Building the Kantorovich potential of six electrons on 13 sites of a Lieb lattice

A finite lattice model has six electrons, at most one per site. The sites are A (0,0), B (1,0), C (2,0), D (1,1), E (3,1), F (0,2), G (1,2), H (2,2), J (3,2), K (4,2), L (1,3), M (3,3), P (1,4):

  A B C
    D   E
  F G H J K
    L   M
    P

The Coulomb pair energy 100/r is rounded to w = 100, 71, 50, 45, 35, 33, 32, 28, 25, 24, 24, 22 at squared distances r² = 1, 2, 4, 5, 8, 9, 10, 13, 16, 17, 18, 20. The mean occupations are ρ = A 0.95, B 0.6, C 0.35, D 0.65, E 0.2, F 0.95, G 0.65, H 0.35, J 0.2, K 0.15, L 0.45, M 0.2, P 0.3. A plan is a mixture of configurations (lists of occupied sites) with these means, and V is the least mean repulsion of any plan. No quantum state with these occupations has less.

The pair energies are
    B   C   D  E  F   G   H   J   K   L   M   P
A 100  50  71 32 50  45  35  28  22  32  24  24
B     100 100 45 45  50  45  35  28  33  28  25
C          71 71 35  45  50  45  35  32  32  24
D             50 71 100  71  45  32  50  35  33
E                32  45  71 100  71  35  50  28
F                   100  50  33  25  71  32  45
G                       100  50  33 100  45  50
H                           100  50  71  71  45
J                               100  45 100  35
K                                    32  71  28
L                                        50 100
M                                            45

Given any potential u on the sites, call a configuration's repulsion minus its sum of u its net energy. If c is the lowest of the 1716 net energies, averaging gives V ≥ c + Σ u_i ρ_i. Start from the Fermi–Amaldi potential, 5/6 of Σ_{j≠i} w_ij ρ_j, rounded: u = A 212, B 278, C 242, D 311, E 220, F 237, G 314, H 281, J 231, K 171, L 260, M 196, P 191. The lowest is ACDGJP, with c = 716 − 212 − 242 − 311 − 314 − 231 − 191 = −785, so V ≥ −785 + 1512 = 727.

If every lowest configuration has at most k electrons in a set S, but ρ(S) > k, raising u on S by δ gains δ(ρ(S) − k), until a fuller configuration ties. Each step scans many sets for an S with a large gain. It lists the configurations that are lowest, then one that ties with them soonest and its present net energy.
1. S = ABFGHL has ρ = 3.95 but gets 2 from ACDGJP. ABGHKP has 4 there, at 680 − 212 − 278 − 314 − 281 − 171 − 191 = −767, so δ = 18/2 = 9. Now u = (221, 287, 242, 311, 220, 246, 323, 290, 231, 171, 269, 196, 191), c = −803, V ≥ 744.55.
2. S = ABDFG has ρ = 3.8 but gets at most 3 from ABGHKP, ACDGJP, BCFGJP, BCFHKL, BDFHKP. ABFGJP has 4 there, at 715 − 221 − 287 − 246 − 323 − 231 − 191 = −784, so δ = 19. Now u = (240, 306, 242, 330, 220, 265, 342, 290, 231, 171, 269, 196, 191), c = −860, V ≥ 759.75.
3. S = ADFGH has ρ = 3.55 but gets at most 3 from ABFGJP, ABGHKP, ACDGJP, BCFGJP, BDFHKP. ABFGHK has 4 there, at 778 − 240 − 306 − 265 − 342 − 290 − 171 = −836, so δ = 24. Now u = (264, 306, 242, 354, 220, 289, 366, 314, 231, 171, 269, 196, 191), c = −932, V ≥ 772.95.
4. S = ABCDEFGL has ρ = 4.8 but gets at most 4 from ABFGHK, ABFGJP, ABGHKP, ACDGJP, BDFHKP. ACDFHL has 5 there, at 810 − 264 − 242 − 354 − 289 − 314 − 269 = −922, so δ = 10. Now u = (274, 316, 252, 364, 230, 299, 376, 314, 231, 171, 279, 196, 191), c = −972, V ≥ 780.95.
5. S = ABDFGL has ρ = 4.25 but gets at most 4 from ABFGHK, ABFGJP, ACDFHL, ACDGJP. ABEFGL has 5 there, at 815 − 274 − 316 − 230 − 299 − 376 − 279 = −959, so δ = 13. Now u = (287, 329, 252, 377, 230, 312, 389, 314, 231, 171, 292, 196, 191), c = −1024, V ≥ 784.2.
6. S = DFG has ρ = 2.25 but gets 2 from ABEFGL, ABFGHK, ABFGJP, ACDFHL. BDFGJP has 3 there, at 817 − 329 − 377 − 312 − 389 − 231 − 191 = −1012, so δ = 12. Now u = (287, 329, 252, 389, 230, 324, 401, 314, 231, 171, 292, 196, 191), c = −1048, V ≥ 787.2.
7. S = ABCDFGKLMP has ρ = 5.25 but gets 5 from ABEFGL, ABFGHK, ABFGJP, ACDFHL, BDFGJP. ACDFGM has 6 there, at 806 − 287 − 252 − 389 − 324 − 401 − 196 = −1043, so δ = 5. Now u = (292, 334, 257, 394, 230, 329, 406, 314, 231, 176, 297, 201, 196), c = −1073, V ≥ 788.45.
8. S = ABDFGHLMP has ρ = 5.1 but gets 5 from ABEFGL, ABFGHK, ABFGJP, ACDFGM, ACDFHL, BDFGJP. ABDFHL has 6 there, at 895 − 292 − 334 − 394 − 329 − 314 − 297 = −1065, so δ = 8. Now u = (300, 342, 257, 402, 230, 337, 414, 322, 231, 176, 305, 209, 204), c = −1113, V ≥ 789.25.
9. S = ABCDEKP has ρ = 3.2 but gets 3 from ABDFHL, ABEFGL, ABFGHK, ABFGJP, ACDFGM, ACDFHL, BDFGJP. ABDGKL has 4 there, at 828 − 300 − 342 − 402 − 414 − 176 − 305 = −1111, so δ = 2. Now u = (302, 344, 259, 404, 232, 337, 414, 322, 231, 178, 305, 209, 206), c = −1119, V ≥ 789.65.
10. S = ABCDEFJK has ρ = 4.05 but gets 4 from ABDFHL, ABDGKL, ABEFGL, ABEFGP, ABFGHK, ABFGJP, ACDFGM, ACDFHL, ADEFGP, BDFGJP. ABDFJL has 5 there, at 809 − 302 − 344 − 404 − 337 − 231 − 305 = −1114, so δ = 5. Now u = (307, 349, 264, 409, 237, 342, 414, 322, 236, 183, 305, 209, 206), c = −1139, V ≥ 789.9.
11. S = FKLMP has ρ = 2.05 but gets 2 from ABDFHL, ABDFJL, ABDGKL, ABEFGL, ABEFGP, ABFGHK, ABFGJP, ACDFGM, ACDFHL, ADEFGP, BDFGJP. BDFGKP has 3 there, at 765 − 349 − 409 − 342 − 414 − 183 − 206 = −1138, so δ = 1. Now u = (307, 349, 264, 409, 237, 343, 414, 322, 236, 184, 306, 210, 207), c = −1141, V ≥ 789.95.

No set is short now, yet the lowest configurations still can't be mixed into ρ. Maximizing over all potentials at once, a linear program, gives u = (305, 347, 262, 407, 238, 340, 412, 323, 237, 184, 306, 213, 207), c = −1133 and V ≥ 790.05. Its lowest configurations do yield a plan, which attains that bound:
probability | configuration | repulsion | sum of u
0.2 | ACDFGM | 806 | 1939
0.15 | ABFGJP | 715 | 1848
0.15 | ACDFHL | 810 | 1943
0.1 | ABDFHL | 895 | 2028
0.1 | ABEFGP | 716 | 1849
0.05 | ABDFJL | 809 | 1942
0.05 | ABDGKL | 828 | 1961
0.05 | ABEFGL | 815 | 1948
0.05 | ABFGHK | 778 | 1911
0.05 | ADEFGP | 776 | 1909
0.05 | BDFHKL | 774 | 1907
Hence V = 0.2·806 + 0.15·715 + 0.15·810 + 0.1·895 + 0.1·716 + 0.05·809 + 0.05·828 + 0.05·815 + 0.05·778 + 0.05·776 + 0.05·774 = 790.05, which is 116.85 below the mean field, Σ_{i<j} w_ij ρ_i ρ_j ≈ 906.9. Relative to that 116.85, the gap was 54% initially, 15% after step 3, 2.4% after step 6, 0.34% after step 9 and 0.086% after step 11.

An error in the potential leaves the bound valid, at this price:
change | a lowest configuration | change in c | change in Σ u_i ρ_i | loss
u_A + 5 | ABDFHL | −5 | 4.75 | 0.25
u_A − 5 | BDFGJP | 0 | −4.75 | 4.75
u_G + 5 | ABDGKL | −5 | 3.25 | 1.75
u_G − 5 | ABDFHL | 0 | −3.25 | 3.25
u_C + 5 | ACDFGM | −5 | 1.75 | 3.25
u_C − 5 | ABDFHL | 0 | −1.75 | 1.75
u_E + 5 | ABEFGL | −5 | 1 | 4
u_E − 5 | ABDFHL | 0 | −1 | 1